The one-dimensional soft-Coulomb model of H⁻

Two electrons on a continuous line repel by w(r) = 1/√(r² + 1), in atomic units. A nucleus of charge 1 attracts each with v(x) = −1/√(x² + 1). E is the lowest singlet.

Bounds, including those on v, orbital energies and Onsager's cost, are rounded outwards (lower ones down, upper ones up). Gaps come from the printed numbers.

Cutting the line at ±20 with Neumann conditions can only lower E, and v ≥ −0.050 outside. With one or two electrons out there, their repulsion dropped and the rest bounded as below, the energy is at least −0.670 − 0.050 = −0.720 or −2 × 0.050 = −0.100. So a lower bound for |x| < 20 holds on the whole line, up to −0.720.

At the nucleus, v(0) = −1. Inside the cuts, orbitals 1 to 7 have energies of at least −0.670, −0.275, −0.152, −0.093, −0.066, −0.050, −0.030. Dropping w gives E ≥ −2 × 0.670 = −1.340.

Onsager: w is positive definite, so the two electrons with countercharge 0.9 at 0 have energy ≥ 0, self-terms included. In place of their repulsion, v becomes −0.1/√(x² + 1), at a cost of ½(2 + 0.9²)w(0) ≤ 1.405. The new levels inside the cuts give E ≥ −2 × 0.039 − 1.405 = −1.483, worse than dropping w.

A preliminary trial state gives E ≤ −0.72. Bazley's inequality w ≥ P[P(w + c)⁻¹P]⁻¹P − c holds for any projection P and shift c > 0. If P keeps the orbital products with energy under the cutoff −0.72 + c, all others stay at or above −0.72, and a finite matrix gives the bound. For the orbitals (1,1) alone, ⟨w⟩ ≈ 0.691 would become 1/1.300 − 0.15 ≈ 0.619 at c = 0.15. The cutoff −0.57 keeps ten singlets and gives −0.739. The best trial state's main configurations in the first eight orbitals have these uncertified weights.
orbitals | energy | in that matrix's lowest state | in the best trial state (hard-wall orbitals)
(1,1) | −2 × 0.670 = −1.340 | 0.8410 | 0.7782
(1,3) | −0.670 − 0.152 = −0.822 | 0.1522 | 0.1762
(2,2) | −2 × 0.275 = −0.550 | left out | 0.0313
(1,5) | −0.670 − 0.066 = −0.736 | 0.0022 | 0.0029
(1,7) | −0.670 − 0.030 = −0.700 | 0.0025 | 0.0028
(2,4) | −0.275 − 0.093 = −0.368 | left out | 0.0013
all others | – | 0.0021 | 0.0073

Rayleigh–Ritz with walls at ±20 gives upper bounds, and gaps are relative to w's effect, 0.609.
c | cutoff | Neumann states | lower | upper | gap | time
0.15 | −0.57 | 10 | −0.739 | −0.701 | 6.2% | 0.11 s
0.5 | −0.22 | 25 | −0.7328 | −0.7276 | 0.85% | 0.095 s
1 | 0.28 | 94 | −0.7314 | −0.7295 | 0.31% | 0.13 s
3 | 2.28 | 364 | −0.73079 | −0.73062 | 0.028% | 0.40 s
10 | 9.28 | 1276 | −0.7307395 | −0.7307350 | 0.00074% | 5.3 s
With fewer states, Neumann cuts at ±4 give −0.757 inside but only −0.917 outside, and walls there give −0.684. Neumann cuts at ±10 give −0.732 inside but only −0.770 outside, and walls there give −0.730. Altogether −0.7307395 ≤ E ≤ −0.7307350.

Heavier nuclei give:
nuclear charge | E
2 | [−2.23829, −2.23816]
3 | [−3.89572, −3.89565]
5 | [−7.37109, −7.37105]